Cutting 1,3,5-triphenylbenzene into fragments: lower bounds in the Hubbard model

The molecule is C₂₄H₁₈, with the SMILES c1ccc(-c2cc(-c3ccccc3)cc(-c3ccccc3)c2)cc1. Its 24 carbons, numbered in that order, have one π orbital each, and the 27 bonds are 1–2–…–13, 14–15–…–21, 23–24, 1–24, 4–23, 5–22, 7–14, 8–13, 15–22 and 16–21. The Hamiltonian is H = −Σ tᵢⱼhᵢⱼ + U Σ nᵢ↑nᵢ↓, where hᵢⱼ = Σσ (c†ᵢσ cⱼσ + h.c.) hops along a bond. The hopping tᵢⱼ is 0.9 on 4–5, 7–8 and 15–16, and 1 on the other bonds, with U = 6.

We bound E₀, the lowest energy of this finite lattice model with 24 π electrons, using interacting pieces of at most six atoms.

Bounds are rounded outwards (lower ones down, upper ones up). Gaps and percentages come from the printed numbers.

From above, the best determinant found, which breaks spin symmetry with |n↑ − n↓| up to 0.89, gives −8.515 and a matrix-product state of bond dimension 300 gives E₀ ≤ −11.094, with a hopping energy of −20.7. For a lower bound, put xᵢ = nᵢ − 1 and qᵢ = xᵢ²/2. Since Σxᵢ = 0, the on-site terms equal 6Σqᵢ. If H is cut into pieces, E₀ is at least the sum of their lowest eigenvalues, each taken over all electron numbers N and spins S (Anderson's bound).

Start with the hexagons with linking pieces. A linking piece is a bond that those rings miss, with its neighbours if that makes at most six. Each term is shared equally among those of the seven pieces that contain it. Like pieces share a row.

piece | how many | N, S | energy ≥
−(h₁₂ + h₁,₂₄ + h₂₃ + h₂₃,₂₄) − (1/2)(h₃₄ + h₄,₂₃) + 6(q₁ + q₂ + q₂₄) + 3(q₃ + q₄ + q₂₃) | 3 | 6, 0 | −2.464
−0.5(h₃₄ + h₄,₂₃ + h₅₆ + h₅,₂₂) − 0.9h₄₅ + 3(q₃ + q₄ + q₅ + q₂₃) + 2(q₆ + q₂₂) | 3 | 6, 0 | −1.428
−(1/2)(h₅₆ + h₅,₂₂ + h₆₇ + h₇,₁₄ + h₁₄,₁₅ + h₁₅,₂₂) + 3(q₅ + q₇ + q₁₅) + 2(q₆ + q₁₄ + q₂₂) | 1 | 6, 0 | −1.549

So E₀ ≥ −3×2.464 − 3×1.428 − 1.549 = −13.225. The pieces' ground states disagree: ⟨h₅₆⟩ is 0.76 in {3, 4, 5, 6, 22, 23} but 0.94 in {5, 6, 7, 14, 15, 22} (the symmetry-averaged trial state has 0.81), and ⟨q₃⟩ is 0.028 in {3, 4, 5, 6, 22, 23} but 0.083 in {1, 2, 3, 4, 23, 24} (the trial state has 0.064). Moving a little of a term to the piece where it contributes the higher energy raises the sum.

The next table tunes the shares, then adds a free-electron piece that spans the whole graph (its minimum is −Σ|one-electron levels|), and then lets overlapping pieces trade terms Sᵢ·Sⱼ, xᵢxⱼ and longer hops that cancel in the sum.

pieces | how many | atoms in each | equal | tuned | free piece | trades | gap/hopping energy | seconds
bonds | 27 | 2 | −28.48 | −28.41 | −24.44 | −24.44 | 64% | 0.5
stars (an atom and its neighbours) | 24 | 3–4 | −16.66 | −13.85 | −13.85 | −13.68 | 12% | 1.9
connected triples | 36 | 3 | −18.08 | −15.61 | −15.61 | −15.59 | 22% | 1.7
hexagons with linking pieces | 7 | 6 | −13.23 | −12.15 | −12.15 | −11.89 | 3.8% | 9.4
connected sets of four | 54 | 4 | −17.55 | −13.19 | −13.19 | −12.80 | 8.2% | 5.8
bonds with all their neighbours | 27 | 4–6 | −16.03 | −12.71 | −12.71 | −12.47 | 6.6% | 11

For the hexagons with linking pieces, the three steps remove 51%, 0% and 12% of the equal shares' gap.

Here is a whole certificate on the hexagons with linking pieces, with the shares from the column “tuned” rounded. Copies are images under the symmetries of H. A piece's slack is its mean in the symmetry-averaged trial state less its bound.

piece | copies | N, S | energy ≥ | slack
−(h₁₂ + h₁,₂₄ + h₂₃ + h₂₃,₂₄) − 0.5(h₃₄ + h₄,₂₃) + 6(q₁ + q₂ + q₂₄) + 5.5(q₃ + q₂₃) − 0.2q₄ | 3 | 6, 0 | −2.317 | 0.052
−0.5(h₃₄ + h₄,₂₃ + h₅₆ + h₅,₂₂) − 0.9h₄₅ + 0.5(q₃ + q₆ + q₂₂ + q₂₃) + 6.2q₄ + 4.9q₅ | 3 | 6, 0 | −1.285 | 0.254
−0.5(h₅₆ + h₅,₂₂ + h₆₇ + h₇,₁₄ + h₁₄,₁₅ + h₁₅,₂₂) + 1.1(q₅ + q₇ + q₁₅) + 5(q₆ + q₁₄ + q₂₂) | 1 | 6, 0 | −1.352 | 0.145

So E₀ ≥ −3×2.317 − 3×1.285 − 1.352 = −12.158. The slacks of all copies add up to 1.063, which is this certificate's gap up to rounding, and 72% of that lies in the piece on {3, 4, 5, 6, 22, 23} and its images. The best entry in the table of all the cuts gives −11.89 ≤ E₀ ≤ −11.094.